Three strictly correlated electrons in a dot of 16 squares

In the continuous plane, the density ρ is constant on unit squares, listed with their lowest corners: A (1,0) 0.1, B (2,0) 0.1, C (1,1) 0.2, D (2,1) 0.1, E (3,1) 0.1, F (1,2) 0.2, G (2,2) 0.2, H (3,2) 0.1, J (0,3) 0.7, K (1,3) 0.3, L (2,3) 0.2, M (3,3) 0.1, P (1,4) 0.2, Q (2,4) 0.2, R (3,4) 0.1, Y (2,5) 0.1. Pairs at distance d repel with w = 1/d. V is the least mean repulsion of any plan, a joint distribution of the 3 positions with density ρ.

Bounds on V are rounded outwards (lower ones down, upper ones up). Gaps come from the printed numbers.

With ∫rρ = (5.5, 9.3) and ∫r²ρ = 46.600, the mean d² of a pair is at most (46.600 − 116.74/3) ≈ 7.687, which would need a fixed centre of mass. As w is falling and convex in d², V ≥ 1.082.

A plan on cell centres becomes a continuous one, with the same distances, when all particles slide together across their cells. This one gives V ≤ 1.326:
probability | cells | d² | repulsion, rounded
0.1 | AJL | 10, 10, 4 | 0.316 + 0.316 + 0.500 = 1.132
0.1 | BJL | 13, 9, 4 | 0.277 + 0.333 + 0.500 = 1.110
0.1 | CKR | 4, 13, 5 | 0.500 + 0.277 + 0.447 = 1.224
0.1 | CKY | 4, 17, 5 | 0.500 + 0.243 + 0.447 = 1.190
0.1 | DJQ | 8, 9, 5 | 0.354 + 0.333 + 0.447 = 1.134
0.1 | EJK | 13, 8, 1 | 0.277 + 0.354 + 1.000 = 1.631
0.1 | FHP | 4, 4, 8 | 0.500 + 0.500 + 0.354 = 1.354
0.1 | FJM | 2, 5, 9 | 0.707 + 0.447 + 0.333 = 1.487
0.1 | GJP | 5, 5, 2 | 0.447 + 0.447 + 0.707 = 1.601
0.1 | GJQ | 5, 4, 5 | 0.447 + 0.500 + 0.447 = 1.394

For a lower bound, take any plan and round each coordinate up or down at random, independently and without bias, to a mesh of spacing h. That adds a variance of h²/6 on average, so if w″ ≤ κ the repulsion rises by at most κh²/6 for each pair and axis, or κh² in all. Lowering 1/d to (3c² − d²)/(2c³) for d < c makes κ = 2/c³. Whatever the plan, each cell's weight goes equally to its corners, giving node occupations m. So for any potential u on the nodes, the rounded plan costs at least the mesh bound, Σmu + min(repulsion − Σu), minimized over all their configurations. For h = 1 and c = 2.5, with an optimal u rounded:
y = 0, x = 1, 2, 3: m = 0.025, 0.05, 0.025; u = 0.007, 0.031, 0
y = 1, x = 1, 2, 3, 4: m = 0.075, 0.125, 0.075, 0.025; u = 0.166, 0.21, 0.154, 0.039
y = 2, x = 1, 2, 3, 4: m = 0.1, 0.175, 0.125, 0.05; u = 0.358, 0.41, 0.303, 0.154
y = 3, x = 0, 1, 2, 3, 4: m = 0.175, 0.3, 0.225, 0.15, 0.05; u = 0.299, 0.471, 0.539, 0.424, 0.21
y = 4, x = 0, 1, 2, 3, 4: m = 0.175, 0.3, 0.225, 0.15, 0.05; u = 0.251, 0.427, 0.471, 0.356, 0.18
y = 5, x = 1, 2, 3, 4: m = 0.05, 0.125, 0.1, 0.025; u = 0.235, 0.274, 0.215, 0.079
y = 6, x = 2, 3: m = 0.025, 0.025; u = 0.079, 0.042
Rounded down, Σmu is 1.0079 and the minimum is 0.1093, with particles at (1, 0), (3, 3) and (1, 4).

Finer meshes, with upper bounds from sliding plans across cells of side h (the best of which stands for V in gap/V), give
h | nodes | c | mesh bound | κh², rounded up | V ≥ | V ≤ | gap/V | time
1 | 27 | 2.5 | 1.117 | 0.128 | 0.989 | 1.326 | 27% | 0.03 s
1/2 | 85 | 2.2 | 1.177 | 0.047 | 1.130 | 1.243 | 9.2% | 0.1 s
1/3 | 175 | 2 | 1.200 | 0.028 | 1.172 | 1.232 | 4.9% | 0.7 s
1/4 | 297 | 2 | 1.203 | 0.016 | 1.187 | 1.229 | 3.4% | 2 s

Averages over the finest plan (uncertified):
one electron in | the others' centre | nearest neighbour
A, around (1.5, 0.5) | (1.7, 3.5) | 3.0
B, around (2.5, 0.5) | (1.4, 3.7) | 2.9
C, around (1.5, 1.5) | (2.1, 3.8) | 2.3
D, around (2.5, 1.5) | (1.4, 3.8) | 2.5
E, around (3.5, 1.5) | (1.1, 3.6) | 2.6
F, around (1.5, 2.5) | (2.2, 3.7) | 1.9
G, around (2.5, 2.5) | (1.4, 4.0) | 2.1
H, around (3.5, 2.5) | (1.2, 3.5) | 2.4
J, around (0.5, 3.5) | (2.4, 2.9) | 1.9
K, around (1.5, 3.5) | (2.1, 2.7) | 1.9
L, around (2.5, 3.5) | (1.2, 2.2) | 1.9
M, around (3.5, 3.5) | (1.2, 2.8) | 2.4
P, around (1.5, 4.5) | (2.2, 2.5) | 1.9
Q, around (2.5, 4.5) | (1.5, 2.5) | 2.1
R, around (3.5, 4.5) | (1.2, 2.9) | 2.5
Y, around (2.5, 5.5) | (1.5, 2.9) | 2.7